Bound states of a network with ten attractive vertices and three leads

The wires are BE, EF, HI, JK, LN of length 1; BD, EG, KM of length 2; AB, BC, DI, EH, FL, HJ, KL of length 3. Half-infinite leads start at D, H and K. A continuous ψ has the energy ∫ψ′² + Σαψ(vertex)², with α = −3/2 at B, I and L; α = −1 at F, G, J and N; α = −1/2 at A, C and E; α = 0 at D, H, K and M. Count the levels λ = −κ² below the continuum, and bound them.

Bounds on λ and κ are rounded outwards (lower ones down, upper ones up), and for the supersolution κ coth κℓ is rounded down and κ/sinh κℓ up. Percentages and factors come from the printed bounds, and are rounded up.

For given vertex values, named after the vertices, the least energy is approached with ψ linear on the wires and nearly constant on the leads:

−A²/6 + 2B²/3 − C²/6 + 5D²/6 + 7E²/3 + F²/3 − G²/2 + 5H²/3 − I²/6 + J²/3 + 11K²/6 + L²/6 + M²/2 − 2AB/3 − 2BC/3 − BD − 2BE − 2DI/3 − 2EF − EG − 2EH/3 − 2FL/3 − 2HI − 2HJ/3 − 2JK − 2KL/3 − KM − 2LN
= −(1/6)(A + 2B)² − (1/6)(C + 2B)² − (1/2)(G + E)² + (1/2)(M − K)² + 2(B − D/4 − E/2)² + (17/24)(D − 6E/17 − 8I/17)² + (1/3)(F − 3E − L)² − (11/34)(I + 4E/11 + 34H/11)² − (47/66)(E − 2H/47 + 66L/47)² + (671/141)(H − 47J/671 − 6L/671)² + (208/671)(J − 671K/208 − L/104)² − (1181/624)(K + 214L/1181)² + (3069/2362)(L − 2362N/3069)² − (2362/3069)N².

With seven negative squares, there are exactly seven negative levels.

Cutting every wire at its midpoint lowers all levels, and forcing ψ = 0 at a vertex's neighbours raises the lowest. Either way, each attractive vertex is left at the centre of a star, whose κ solves one equation.

vertex | cut star | pinned star
A, C | κ[tanh(3κ/2)] = 1/2, κ ≤ 0.661 | κ[coth(3κ)] = 1/2, κ ≥ 0.429
B | κ[tanh(κ/2) + tanh(κ) + 2 tanh(3κ/2)] = 3/2, κ ≤ 0.637 | unbound: Σ1/ℓ = 13/6 ≥ 3/2
E | κ[2 tanh(κ/2) + tanh(κ) + tanh(3κ/2)] = 1/2, κ ≤ 0.39 | unbound: Σ1/ℓ = 17/6 ≥ 1/2
F, J | κ[tanh(κ/2) + tanh(3κ/2)] = 1, κ ≤ 0.816 | unbound: Σ1/ℓ = 4/3 ≥ 1
G | κ[tanh(κ)] = 1, κ ≤ 1.2 | κ[coth(2κ)] = 1, κ ≥ 0.957
I | κ[tanh(κ/2) + tanh(3κ/2)] = 3/2, κ ≤ 1.065 | κ[coth(κ) + coth(3κ)] = 3/2, κ ≥ 0.363
L | κ[tanh(κ/2) + 2 tanh(3κ/2)] = 3/2, κ ≤ 0.756 | unbound: Σ1/ℓ = 5/3 ≥ 3/2
N | κ[tanh(κ/2)] = 1, κ ≤ 1.544 | unbound: Σ1/ℓ = 1 ≥ 1

So −2.39 ≤ λ₁ ≤ −0.915.

For given vertex values, the least energy plus κ²∫ψ² is a quadratic form. Its matrix Q has the diagonal α + κ×(leads) + Σκ coth κℓ and the off-diagonals −κ/sinh κℓ. At κ = 1.07, (κ coth κℓ, κ/sinh κℓ) is (1.355, 0.832) for ℓ = 1; (1.100, 0.256) for ℓ = 2; (1.073, 0.087) for ℓ = 3. Rounded down and applied to (1, 1, 1, 1, 1, 2, 3, 1, 1, 1, 1, 21, 1, 50), Q gives

A: 0.573×1 − 0.087×1 = 0.486
B: 3.101×1 − 0.087×(1 + 1) − 0.256×1 − 0.832×1 = 1.839
C: 0.573×1 − 0.087×1 = 0.486
D: 3.243×1 − 0.256×1 − 0.087×1 = 2.9
E: 4.383×1 − 0.832×(1 + 2) − 0.256×3 − 0.087×1 = 1.032
F: 1.428×2 − 0.832×1 − 0.087×21 = 0.197
G: 0.100×3 − 0.256×1 = 0.044
H: 4.571×1 − 0.087×(1 + 1) − 0.832×1 = 3.565
I: 0.928×1 − 0.087×1 − 0.832×1 = 0.009
J: 1.428×1 − 0.087×1 − 0.832×1 = 0.509
K: 4.598×1 − 0.832×1 − 0.087×21 − 0.256×1 = 1.683
L: 2.001×21 − 0.087×(2 + 1) − 0.832×50 = 0.16
M: 1.100×1 − 0.256×1 = 0.844
N: 0.355×50 − 0.832×21 = 0.278

Such a positive vector with no negative row (a supersolution) makes Q positive semidefinite, so λ₁ ≥ −1.1449. In general Q has one negative pivot for each level below −κ². Take the pivots from A to N.

At κ = 1.064 they are 0.568, 3.07, 0.565, 3.20, 4.14, 1.25, 0.076, 4.55, 0.764, 1.42, 4.09, 1.98, 1.08, 0.00047, and at 1.063 the negative one is N's −0.00085, so −1.1321 ≤ λ₁ ≤ −1.1299.
At κ = 0.985 they are 0.490, 2.79, 0.487, 2.97, 3.86, 1.11, 0.00022, 3.93, 0.600, 1.29, 3.74, 1.60, 1.00, −0.151, and at 0.984 the negative ones are G's −0.00074 and N's −0.099, so −0.9703 ≤ λ₂ ≤ −0.9682.
At κ = 0.646 they are 0.173, 1.53, 0.150, 1.96, 2.50, 0.459, −0.352, 3.11, 0.0082, 0.397, 1.01, 0.776, 0.583, −1.03, and at 0.645 the negative ones are G's −0.35, L's −2.8 and N's −0.21, so −0.4174 ≤ λ₃ ≤ −0.4160.
At κ = 0.553 they are 0.095, 0.974, 0.046, 1.48, 0.587, −0.846, −0.075, 3.12, 0.048, 0.615, 1.47, −1.15, 0.584, 0.870, and at 0.552 the negative ones are F's −1.2, G's −0.10, I's −0.018 and N's −0.29, so −0.3059 ≤ λ₄ ≤ −0.3047.
At κ = 0.43 they are 0.00051, −128, 0.0010, 1.55, 2.74, 0.219, −0.566, 2.45, −0.365, 0.563, 0.938, 0.252, 0.350, −4.29, and at 0.429 the negative ones are A's −0.00020, C's −0.00039, G's −0.57, I's −0.37 and N's −4.4, so −0.18490 ≤ λ₅ ≤ −0.18404.
At κ = 0.341 they are −0.058, 2.37, −0.091, 1.30, 2.33, 0.067, −1.09, 2.17, −0.533, 0.475, 0.372, −0.347, 0.350, 0.025, and at 0.34 the negative ones are A's −0.058, C's −0.092, G's −1.1, I's −0.53, L's −0.36 and N's −0.064, so −0.11629 ≤ λ₆ ≤ −0.11560.
At κ = 0.213 they are −0.122, 1.59, −0.183, 1.02, 1.98, −0.104, −0.021, 6.14, −0.045, 0.378, −0.467, 134, 1.03, 0.0077, and at 0.212 the negative ones are A's −0.12, C's −0.18, F's −0.10, G's −0.026, I's −0.093, K's −0.47 and N's −0.0015, so −0.04537 ≤ λ₇ ≤ −0.04494.

Against those upper bounds, κ² of the deepest cut stars overstates the binding energies by at most a factor of 2.2, 49%, a factor of 2.8, a factor of 2.2, a factor of 3.7, a factor of 5.0 and a factor of 9.8, and the supersolution, with κ set just above the numerical ground state's, overstates the first by at most 1.4%.